Sum-rule bounds on the polarizability of InH₃

InH₃ is trigonal planar, in the yz plane with one bond along z. It has In–H = 1.74 Å. Ĥ is the Coulomb Hamiltonian of 6 electrons (18 more are frozen) in 6 orbitals: 3a₁′² 3e′⁴ of Hartree–Fock (RHF) in def2-TZVPD (whose core potential replaces a further 28 electrons, not counted in the labels), and the 3 virtual combinations spanning their coupled response to an electric field along z. Its rounded integrals define a finite-basis problem, not the continuum one. Energies are in Eh, with totals counted from E(RHF) = −190.914 Eh. The Fock levels are 3a₁′ −0.559, 3e′ −0.405, v₁ 0.140, v₂ 0.183 and v₃ 0.261. Percentages are uncertified weights of vectors in excitations i → a of the RHF determinant (only the largest are listed).

ψ is the lowest of 95 ¹A₁ states (in C₂v). An excited state n, at ω above it, has strength s = |⟨n|Z|ψ⟩|², where Z sums the electrons' coordinates. Bound α_zz = 2Σs/ω in atomic units, from the sums m_k = Σsωᵏ, which are expectation values in ψ, and a sharp floor under ω. Bounds are rounded outwards. Widths are taken from the printed bounds; other table entries, intermediate steps and diagnostics use unrounded values.

Z takes ψ into 94 excited ¹A₁ states, as 63% 3e′ → v₁, 30% 3e′ → v₂ and 4.3% 3a₁′ → v₃. The lowest (94% 3e′ → v₁) has ω ≥ Δ = 0.341. Both ψ and Δ come from an untimed diagonalization, and are then verified. The sums are m₀ = 7.70468, m₁ = 2.78585, m₂ = 1.03212 and m₃ = 0.407390. Putting every ω at Δ gives Unsöld's α_zz ≤ 2m₀/Δ = 15.409/0.341 ≈ 45.2. The mean is a₁ = m₁/m₀ = 0.36158, so by convexity α_zz ≥ 15.409/0.36158 ≈ 42.61. With the variance b₁² = m₂/m₀ − a₁² ≈ 0.00322, the worst case is a 2×2 matrix with elements a₁, b₁ and a* that has one level at Δ. That needs a* = 0.341 + 0.00322/(0.36158 − 0.341) ≈ 0.4975, so α_zz ≤ 15.409/(0.36158 − 0.00322/0.4975) ≈ 43.40. From m₃ the true element is a₂ ≈ 1.016, and 15.409/(0.36158 − 0.00322/1.016) ≈ 42.99 is a lower bound again. In general the sums through m_2k fix k Lanczos steps, and α_zz = 2m₀/(a₁ − b₁²/(a₂ − b₂²/…)). As the derivatives of 1/ω alternate in sign, this is too low when cut off after a_k (Gauss), and too high when closed by the a* that puts a pole at Δ (Radau):
k | a_k | b_k | a* | α_zz ≥ | ≤ | width/middle
1 | 0.3616 | 0.05676 | 0.4975 | 42.61 | 43.40 | 1.8%
2 | 1.016 | 0.4242 | 0.6879 | 42.99 | 43.13 | 0.33%
3 | 0.9329 | 0.3682 | 0.8944 | 43.083 | 43.106 | 0.053%
4 | 1.261 | 0.4630 | 0.9256 | 43.0979 | 43.1020 | 0.0095%

The 4 steps take 0.2 ms. At k = 2, Gauss puts the rounded strengths 7.648 at 0.357 and 0.057 at 1.021, and Radau 5.802 at 0.341, 1.884 at 0.415 and 0.019 at 1.309. The uncertified spectrum's main lines are 5.31 at 0.342 (94% 3e′ → v₁), 2.18 at 0.389 (95% 3e′ → v₂) and 0.116 at 0.472 (69% 3a₁′ → v₁). Radau's pole at Δ gives 79% of its bound, and the real level 72% of α_zz. The upper side has 19% of the unrounded slack. The oscillator strengths sum to 2m₁ = 5.57, against 6 active electrons.

For comparison, coupled Hartree–Fock with all explicit electrons and all of def2-TZVPD gives α_zz = 43.5 (uncertified). At a frequency ν < 0.341, 2/ω becomes 1/(ω − ν) + 1/(ω + ν). At k = 4, the ν² coefficient of α_zz lies in [343.03, 343.55], and α_zz(ν) in:
ν | k = 1 | k = 2 | k = 4
0.1 | [46.1, 47.3] | [46.65, 46.89] | [46.829, 46.841]
0.2 | [61.4, 65.0] | [62.6, 63.8] | [63.38, 63.50]
0.31 | [160, 236] | [175, 217] | [195, 210]

Changing In–H from 1.74 Å, with new orbitals:
In–H | Δ | m₀ | a₁ | b₁ | α_zz at k = 1 | at k = 4
1.50 Å | 0.381 | 6.748 | 0.4000 | 0.0486 | [33.73, 34.14] | [33.9680, 33.9700]
2.00 Å | 0.285 | 9.074 | 0.3128 | 0.0704 | [58.0, 60.1] | [59.394, 59.407]
2.30 Å | 0.220 | 11.07 | 0.2599 | 0.0892 | [85.1, 92.0] | [90.015, 90.068]
2.80 Å | 0.125 | 15.07 | 0.1968 | 0.121 | [153, 198] | [185.90, 186.77]

So α_zz rises at each step from 1.50 Å to 2.80 Å.